When does the well r³/(1 + r)⁸ first bind in the s wave? Pointwise and averaged bounds

Take H = −∇² − g v(r) (ħ = 1, mass ½) in the continuum in three dimensions, with v(r) = r³/(1 + r)⁸. Bound states with ℓ = 0 appear at g = g₁, g₂, …. Write the radial function at zero energy as f/r, and bound g₁ by iterating from f₀ = 1. Compare the start 1 − 1/(1 + r), and the case of v multiplied by 1/(1 + r)².

Bounds are rounded outwards (lower ones down, upper ones up), and Temple's parameter ρ is rounded down. Errors and gaps come from the printed numbers.

Let h = Gf be the bounded solution of −h″ = v f with h(0) = 0. G has a positive kernel and eigenvalues 1/gⱼ, so g₁ lies between the extremes of f/Gf for any positive f (Collatz–Wielandt). Put fₙ₊₁ = Gfₙ and y = 1 + r.

v f₀ = 1/y⁵ − 3/y⁶ + 3/y⁷ − 1/y⁸
f₁ = 1/105 − 1/(12y³) + 3/(20y⁴) − 1/(10y⁵) + 1/(42y⁶)
f₀/f₁ has its minimum 1/(1/105) = 105 at r = ∞, and diverges at r = 0.
v f₁ = 1/(105y⁵) − 1/(35y⁶) + 1/(35y⁷) − 13/(140y⁸) + 2/(5y⁹) − 4/(5y¹⁰) + 6/(7y¹¹) − 73/(140y¹²) + 6/(35y¹³) − 1/(42y¹⁴)
f₂ = 857/12612600 − 1/(1260y³) + 1/(700y⁴) − 1/(1050y⁵) + 13/(5880y⁶) − 1/(140y⁷) + 1/(90y⁸) − 1/(105y⁹) + 73/(15400y¹⁰) − 1/(770y¹¹) + 1/(6552y¹²)
f₁/f₂ has its minimum (1/105)/(857/12612600) = 120120/857 ≈ 140.16 at r = ∞, and has its maximum, from the slopes, (1/140)/(127/3153150) = 45045/254 ≈ 177.34 at r = 0. Then f₃ and f₄ are found in the same way, but not written out.

G is symmetric, so aᵢ₊ⱼ = ∫₀^∞ v fᵢ fⱼ dr depends only on i + j, and each aₖ/aₖ₊₁ is a Rayleigh quotient above g₁.
a₀ = 1/4 − 3/5 + 1/2 − 1/7 = 1/140 ≈ 0.007142857
a₁ = 1/420 − 1/175 + 1/210 − 13/980 + 1/20 − 4/45 + 3/35 − 73/1540 + 1/70 − 1/546 = 127/3153150 ≈ 0.00004027718, a₀/a₁ = 45045/254 ≈ 177.3425
a₂ ≈ 2.5933076×10⁻⁷, a₁/a₂ = 137830560/887443 ≈ 155.3120
a₃ ≈ 1.6989226×10⁻⁹, a₂/a₃ ≈ 152.6442
a₄ ≈ 1.1162525×10⁻¹¹, a₃/a₄ ≈ 152.1988

Temple's inequality needs a number ρ ≤ g₂. Here Tr G = ∫ r v dr = 1/105 ≈ 0.0095238, so g₁ ≤ a₁/a₂ ≤ 155.4 gives g₂ ≥ 1/(1/105 − 1/155.4) ≥ 323. With ρ = 323, g₁ ≥ (ρaₖ₊₁ − aₖ)/(ρaₖ₊₂ − aₖ₊₁) if the numerator is positive, and k = 0 gives about 0.00586667/0.0000434867. The row for fₙ gives the extremes of fₙ₋₁/fₙ, and then Temple's lower and Rayleigh's upper bound from the unrounded moments up to a₂ₙ, each pair with its relative gap.

iterate | least ratio | greatest | gap/g₁ | Temple | Rayleigh | gap/g₁
f₁ | 105 | none | open | 134 | 155.4 | 14%
f₂ | 140 | 178 | 25% | 151.80 | 152.199 | 0.26%
f₃ | 149.4 | 155.4 | 3.9% | 152.0891 | 152.1027 | 0.0089%
f₄ | 151.56 | 152.65 | 0.72% | 152.09877 | 152.09926 | 0.00032%

A validated node count gives 152.099130 < g₁ < 152.099131, and g₂ ≈ 799.0. Measured from the middle of that interval, the last step divided the least ratio's error by 5.0 and Rayleigh's by 28. Knowing g₂ ≥ 799 would raise Temple's bound at f₂ to 152.0939, and cut its error from 0.20% to 0.0034%.

Starting instead from f₀ = 1 − 1/(1 + r):
v f₀ = 1/y⁵ − 4/y⁶ + 6/y⁷ − 4/y⁸ + 1/y⁹
f₁ = 1/168 − 1/(12y³) + 1/(5y⁴) − 1/(5y⁵) + 2/(21y⁶) − 1/(56y⁷)
f₀/f₁ has an interior minimum just above 142.4 at r ≈ 2.7, and has its maximum, from the slopes, 1/(1/280) = 280 at r = 0.
v f₁ = 1/(168y⁵) − 1/(56y⁶) + 1/(56y⁷) − 5/(56y⁸) + 9/(20y⁹) − 21/(20y¹⁰) + 193/(140y¹¹) − 309/(280y¹²) + 151/(280y¹³) − 25/(168y¹⁴) + 1/(56y¹⁵)
f₂ = 5/126126 − 1/(2016y³) + 1/(1120y⁴) − 1/(1680y⁵) + 5/(2352y⁶) − 9/(1120y⁷) + 7/(480y⁸) − 193/(12600y⁹) + 309/(30800y¹⁰) − 151/(36960y¹¹) + 25/(26208y¹²) − 1/(10192y¹³)
f₁/f₂ has an interior minimum just above 149.9 at r ≈ 5.1, and has its maximum, from the slopes, (1/280)/(127/5605600) = 20020/127 ≈ 157.64 at r = 0.
a₀ = 1/4 − 1 + 5/3 − 10/7 + 5/8 − 1/9 = 1/504 ≈ 0.001984127
a₁ = 29/2242240 ≈ 0.00001293350, a₀/a₁ = 40040/261 ≈ 153.4100
a₂ = 5167/60836455680 ≈ 8.493263×10⁻⁸, a₁/a₂ = 786828/5167 ≈ 152.2795
So a₁/a₂ gives g₁ ≤ 152.28, an error of 0.12% instead of 2.2%, and f₁/f₂ lies between 149.9 and 157.7, a gap of 5.1% instead of 25%.

For v multiplied by 1/(1 + r)², from f₀ = 1:
v f₀ = 1/y⁷ − 3/y⁸ + 3/y⁹ − 1/y¹⁰
f₁ = 1/630 − 1/(30y⁵) + 1/(14y⁶) − 3/(56y⁷) + 1/(72y⁸)
f₀/f₁ has its minimum 1/(1/630) = 630 at r = ∞, and diverges at r = 0. Then f₂ is found in the same way, but not written out.
a₀ = 1/6 − 3/7 + 3/8 − 1/9 = 1/504 ≈ 0.001984127
a₁ = 1549/771891120 ≈ 2.006760×10⁻⁶, a₀/a₁ = 1531530/1549 ≈ 988.7218
a₂ ≈ 2.27071103×10⁻⁹, a₁/a₂ ≈ 883.7583
a₃ ≈ 2.60306785×10⁻¹², a₂/a₃ ≈ 872.3211
a₄ ≈ 2.98988331×10⁻¹⁵, a₃/a₄ ≈ 870.6252
Tr G = 1/630 ≈ 0.0015873 and g₁ ≤ a₁/a₂ ≤ 883.8 allow ρ = 2193. Temple's quotient at f₂ is about (3.43782×10⁻⁹)/(3.95375×10⁻¹²), so the moments give 869.50 ≤ g₁ ≤ 870.63, while f₁/f₂ lies between 817 and 989. These gaps are 0.13% and 20% of the node count's g₁ ≈ 870.3.